Bounds on the magnetization curve of the mixed-spin (1, 1/2) Heisenberg antiferromagnet on a bond-depleted simple cubic lattice, J = (2/3, 1, 1)

Spins 1 (A and C sites) and 1/2 (B sites) sit on an infinite simple cubic lattice with 1/3 of its bonds removed. Its 3D cell has eight sites (A1 to A4, B1, B2, C1, C2), and A2(1,0,0) is A2 shifted by (1,0,0) cells. Each cell's 16 bonds form three symmetry classes:
class 1, J₁ = 2/3: A1–A2, A1–A2(1,0,0), A1–A2(0,1,0), A1–A2(1,1,0), A3–A4, A3–A4(1,0,0), A3–A4(0,1,0), A3–A4(1,1,0) (making sheets)
class 2, J₂ = 1: B1–C1, B1–C1(−1,−1,0), B2–C2, B2–C2(−1,1,0) (making chains)
class 3, J₃ = 1: A1–B1, A2–B2, A3–B1, A4–B2(0,0,1) (making three-site paths)
H = Σ J Sᵢ·Sⱼ − h Σ Sᶻᵢ counts each bond once, with ħ = 1. Bound the ground-state energy per site e at every h ≥ 0, and the field h* at which all spins become polarized.

Decimal bounds and ranges are rounded outwards (lower ends down, upper ends up). Gaps and the trial energy's size come from the rounded bounds.

Let c₁, c₂, c₃ be the mean of ⟨S·S⟩ over each class, and m that of ⟨Sᶻ⟩, which by site letter is m = (1/2)m(A) + (1/4)m(B) + (1/4)m(C). Then e = (2/3)c₁ + (1/2)c₂ + (1/2)c₃ − hm. A piece with total spin T has Tᶻ ≤ T, so any rising line under its levels, plotted against T, is an operator inequality in Tᶻ. Averaged over the piece's symmetry copies, it holds for these means in any state. S₁, S₂, … are a piece's spins as listed, and a sum of spins shares its letter with its quantum number.

The bond A1–A2 has levels −2, −1, 1 at T = 0, 1, 2, so c₁ ≥ max[−2, 2m(A) − 2, 4m(A) − 3].
The bond B1–C1 has levels −1, 1/2 at T = 1/2, 3/2, so c₂ ≥ max[−1, (3/2)m(B) + (3/2)m(C) − 7/4].
The bond B1–A1 likewise gives c₃ ≥ max[−1, (3/2)m(A) + (3/2)m(B) − 7/4].
(a) On the square {A1, A1(1,0,0), A2(1,0,0), A2(1,1,0)} (opposite corners first), K = S₁+S₂, L = S₃+S₄ and T = K+L give K·L = (1/2)T(T+1) − (1/2)L(L+1) − (1/2)K(K+1). Its lowest level for each T is −6, −5, −3, 0, 4 at T = 0, 1, 2, 3, 4, and Tᶻ averages to 4m(A). So
  4c₁ ≥ max[−6, 4m(A) − 6, 8m(A) − 7, 12m(A) − 9, 16m(A) − 12].
(b) On the three-arm star {B1, A1, A3, C1}, K = S₂+S₃+S₄ and T = S₁+K give S₁·K = (1/2)T(T+1) − (1/2)K(K+1) − 3/8. Its lowest level for each T is −1, −3/2, −2, 3/2 at T = 1/2, 3/2, 5/2, 7/2, and Tᶻ averages to 2m(A) + m(B) + m(C). So
  c₂ + 2c₃ ≥ max[−2, 7m(A) + (7/2)m(B) + (7/2)m(C) − 43/4].
(c) On the five-arm star {A1, B1, A2, A2(1,0,0), A2(0,1,0), A2(1,1,0)}, K = S₂+…+S₆ and T = S₁+K give S₁·K = (1/2)T(T+1) − (1/2)K(K+1) − 1. Its lowest level for each T is −5/2, −7/2, −9/2, −11/2, −1, 9/2 at T = 1/2, 3/2, 5/2, 7/2, 9/2, 11/2, and Tᶻ averages to 5m(A) + m(B). So
  4c₁ + c₃ ≥ max[−11/2, (45/2)m(A) + (9/2)m(B) − 85/4, (55/2)m(A) + (11/2)m(B) − 103/4].
(d) On the two-arm star {B1, C1, C1(−1,−1,0)}, K = S₂+S₃ and T = S₁+K give S₁·K = (1/2)T(T+1) − (1/2)K(K+1) − 3/8. Its lowest level for each T is −1, −3/2, 1 at T = 1/2, 3/2, 5/2, and Tᶻ averages to m(B) + 2m(C). So
  2c₂ ≥ max[−3/2, (5/2)m(B) + 5m(C) − 21/4].

Minimizing e under these, with c₁ ≤ 1, c₂ ≤ 1/2, c₃ ≤ 1/2, |m(A)| ≤ 1, |m(B)| ≤ 1/2 and |m(C)| ≤ 1, gives a broken line:
h | optimal c₁, c₂, c₃ | optimal m(A), m(B), m(C) | e ≥
0 to 32/19 | −39/32, −3/4, −5/8 | 17/64, −1/6, 5/6 | −3/2 − (115/384)h
32/19 to 163/48 | −1009/892, −11/223, −435/446 | 69/223, 277/1338, 620/669 | −3389/2676 − (2345/5352)h
163/48 to 30/7 | −3/4, −7/26, −45/52 | 1/2, 7/78, 35/39 | −111/104 − (155/312)h
30/7 to 11/2 | −3/4, −3/34, −65/68 | 1/2, 1/34, 1 | −139/136 − (69/136)h
11/2 to 41/6 | 0, 1/2, 1/8 | 3/4, 1/2, 1 | 5/16 − (3/4)h
above 41/6 | 1, 1/2, 1/2 | 1, 1/2, 1 | 7/6 − (7/8)h
As e is concave in h, and its slope is at least −7/8, only the corners need proof, each by a positive combination of the inequalities. For example:
  h = 0: e = (1/6)(c₂ + 2c₃) + (1/6)(4c₁ + c₃) + (1/3)c₂ ≥ −1/3 − 11/12 − 1/4 = −3/2
  h = 30/7: e = (5/28)(2c₃ − 3m(A) − 3m(B)) + (11/28)(c₁ − 2m(A)) + (23/84)(c₁ − 3m(A)) + (1/14)(c₂ + 2c₃) + (3/28)(4c₂ − 5m(B) − 10m(C)) ≥ −5/8 − 11/16 − 69/112 − 1/7 − 9/8 = −179/56
  h = 41/6: e = (5/24)(−m(B)) + (23/24)(−m(C)) + (2/3)(c₁ − 4m(A)) + (1/4)(2c₂ − 3m(B) − 3m(C)) + (1/4)(2c₃ − 3m(A) − 3m(B)) ≥ −5/48 − 23/24 − 2 − 7/8 − 7/8 = −77/16

Trial states give upper bounds. In the cone state the spins have azimuth 0° at A1, 180° at A2, 0° at A3, 180° at A4, 180° at B1, 0° at B2, 0° at C1, 180° at C2 in every cell, and one polar angle θ. So e ≤ −(7/6) sin²θ + (7/6) cos²θ − (7/8)h cos θ, which is least at cos θ = (3/16)h, up to 1.
State 1 has A1, A3, B2 and C1 down and the rest up: c₁ = −1, c₂ = −1/2, c₃ = −1/2 and m = 0, so e ≤ −7/6.
State 2 has all spins up: c₁ = 1, c₂ = 1/2, c₃ = 1/2 and m = 7/8, so e ≤ 7/6 − (7/8)h.

The pieces are added one at a time below. Gaps are relative to 1.166, the size of the trial energy at h = 0. The last column is what the inequalities allow once e is at most the trial energy, before that is rounded.
h | e ≥ from bonds | with (a) | with (b) | with (c) | with (d) | e ≤ | gap | m over its saturated value
0 | −2.334 | −2.000 | −1.750 | −1.584 | −1.500 | −1.166 (state 1) | 29% | ≤ 0.54
1 | −2.459 | −2.125 | −1.875 | −1.834 | −1.800 | −1.248 (cone) | 47% | ≤ 0.66
2 | −2.584 | −2.334 | −2.167 | −2.146 | −2.143 | −1.494 (cone) | 56% | ≤ 0.76
3 | −2.792 | −2.625 | −2.598 | −2.598 | −2.581 | −1.904 (cone) | 58% | 0.15 to 0.87
4 | −3.292 | −3.125 | −3.098 | −3.098 | −3.055 | −2.479 (cone) | 49% | 0.27 to 0.95
5 | −3.792 | −3.625 | −3.612 | −3.612 | −3.559 | −3.217 (cone) | 29% | 0.41 to 1.00
6 | −4.292 | −4.188 | −4.188 | −4.188 | −4.188 | −4.083 (state 2) | 9.0% | 0.61 to 1.00

Above h = 41/6 the lower bound equals the polarized state's energy, so h* ≤ 41/6. The cone is lower than that state up to h = 16/3. Small tilts εu, with u = −5, 5, −5, 5, 5, −5, −1, 1 on A1, A2, A3, A4, B1, B2, C1, C2, do better. As Σ(uᵢ − uⱼ)² is 800, 144 and 400 by class, they change a cell's energy by ε²/2 times hΣSᵢuᵢ² − ΣJSᵢSⱼ(uᵢ − uⱼ)² = 127h − 2416/3, which is negative for h < 2416/381. So 6.341 ≤ h* ≤ 6.834.